Temple and Schur bounds for Mn₅ as a 5-site fragment of the face-centred cubic lattice

All 5 sites are Mn²⁺ (s = 5/2). H = Σ J Sᵢ·Sⱼ over 5 bonds (model values, cm⁻¹):
J = 6 on 1–3
J = 5 on 2–4
J = 2 on 1–4, 3–4, 4–5
Bound E(S), the lowest energy of total spin S, and find the ground state's spin.

Bounds are rounded outwards (lower ones down, upper ones up), and the squared elements w and the terms of Schur's sum are rounded up. Errors and differences come from the printed numbers.

With S(…) summing spins, H is H₀ = 6 S₁·S₃ + 2 S(1,2,3,5)·S₄ plus V = 3 S₂·S₄. If S(1,3), S(1,3,5) and S(1,2,3,5) have spins a, b and c, H₀ has Kambe's levels ε = 3 a(a+1) − c(c+1) + S(S+1) − 61.25. Also 3 S₂·S₄ ≥ −3×(5/2)×(5/2 + 1) = −26.25.

By Weyl, a sector's nth level is at least its nth ε − 26.25; ρ is this bound for n = 2. Its first Kambe state has ⟨H⟩ = η ≥ E, where each bond of V adds J × projection factors × the dot product of the groups it joins. V's squared elements w to other states follow from 6j symbols, and only nonzero ones are listed. Temple gives E ≥ η − Σw/(ρ − η) if η < ρ. The Schur complement gives E ≥ L if L < ρ and Σ w/(ε − 26.25 − L) ≤ η − L.

S = 5/2, 111 multiplets: (a, b, c) = (0, 5/2, 5) at ε = −82.5, (1, 5/2, 5) at −76.5, (1, 7/2, 5) at −76.5, (0, 5/2, 4) at −72.5, …
  η = −82.5 + 3×(1/2)×(−15) = −105, and ρ = −102.75.
  To (0, 5/2, 4) at −72.5: w = 3²×275/144 < 17.19
  Temple: E ≥ −105 − 17.19/2.25 ≥ −112.64, worse than Weyl's −108.75.
  Schur: L = −107.07 works, as 17.19/8.32 ≤ 2.067 ≤ 2.07.

S = 7/2, 120 multiplets: (a, b, c) = (1, 7/2, 6) at ε = −81.5, (0, 5/2, 5) at −75.5, (1, 5/2, 5) at −69.5, (1, 7/2, 5) at −69.5, …
  η = −81.5 + 3×(5/12)×(−35/2) = −103.375, and ρ = −101.75.
  To (1, 7/2, 5) at −69.5: w = 3²×15925/6336 < 22.63
  Temple: E ≥ −103.375 − 22.63/1.625 ≥ −117.31, worse than Weyl's −107.75.
  Schur: L = −105.66 works, as 22.63/9.91 ≤ 2.284 ≤ 2.285.

S = 3/2, 84 multiplets: (a, b, c) = (0, 5/2, 4) at ε = −77.5, (1, 3/2, 4) at −71.5, (1, 5/2, 4) at −71.5, (1, 7/2, 4) at −71.5, …
  η = −77.5 + 3×(1/2)×(−25/2) = −96.25, and ρ = −97.75.
  To (0, 5/2, 3) at −69.5: w = 3²×75/28 < 24.11
  Temple fails, as η ≥ ρ.
  Schur: L = −100.92 works, as 24.11/5.17 ≤ 4.664 ≤ 4.67.

Diagonalization certifies −106.03406 ≤ E(5/2) ≤ −106.03405. Errors from that upper end, relative to η − E ≈ −105 + 106.03405 = 1.03405, with Schur and Ritz keeping the lowest Kambe states exactly:
  Weyl: ≥ −108.75 (263%)
  Temple: ≥ −112.64 (639%)
  1 to 3 states: ≥ −107.07 (100%), ≤ −105 (100%)
  7 states: ≥ −106.16 (12%), ≤ −105.93 (10%)
  11 states: ≥ −106.0435 (0.91%), ≤ −106.0250 (0.88%)
  20 states: ≥ −106.03415 (<0.01%), ≤ −106.03398 (<0.01%)
Second-order perturbation theory, −105 − 17.19/10 ≈ −106.72, is too low by 66% of η − E.

For other spins Weyl gives E(9/2) ≥ −100.75 from (2, 9/2, 7), E(1/2) ≥ −98.75 from (0, 5/2, 3), E(11/2) ≥ −89.75 from (2, 9/2, 7), and no less for the rest. So S = 5/2 is lowest, by between −105.66 + 106.03405 = 0.37405 and −103.375 + 106.03406 = 2.65906 cm⁻¹.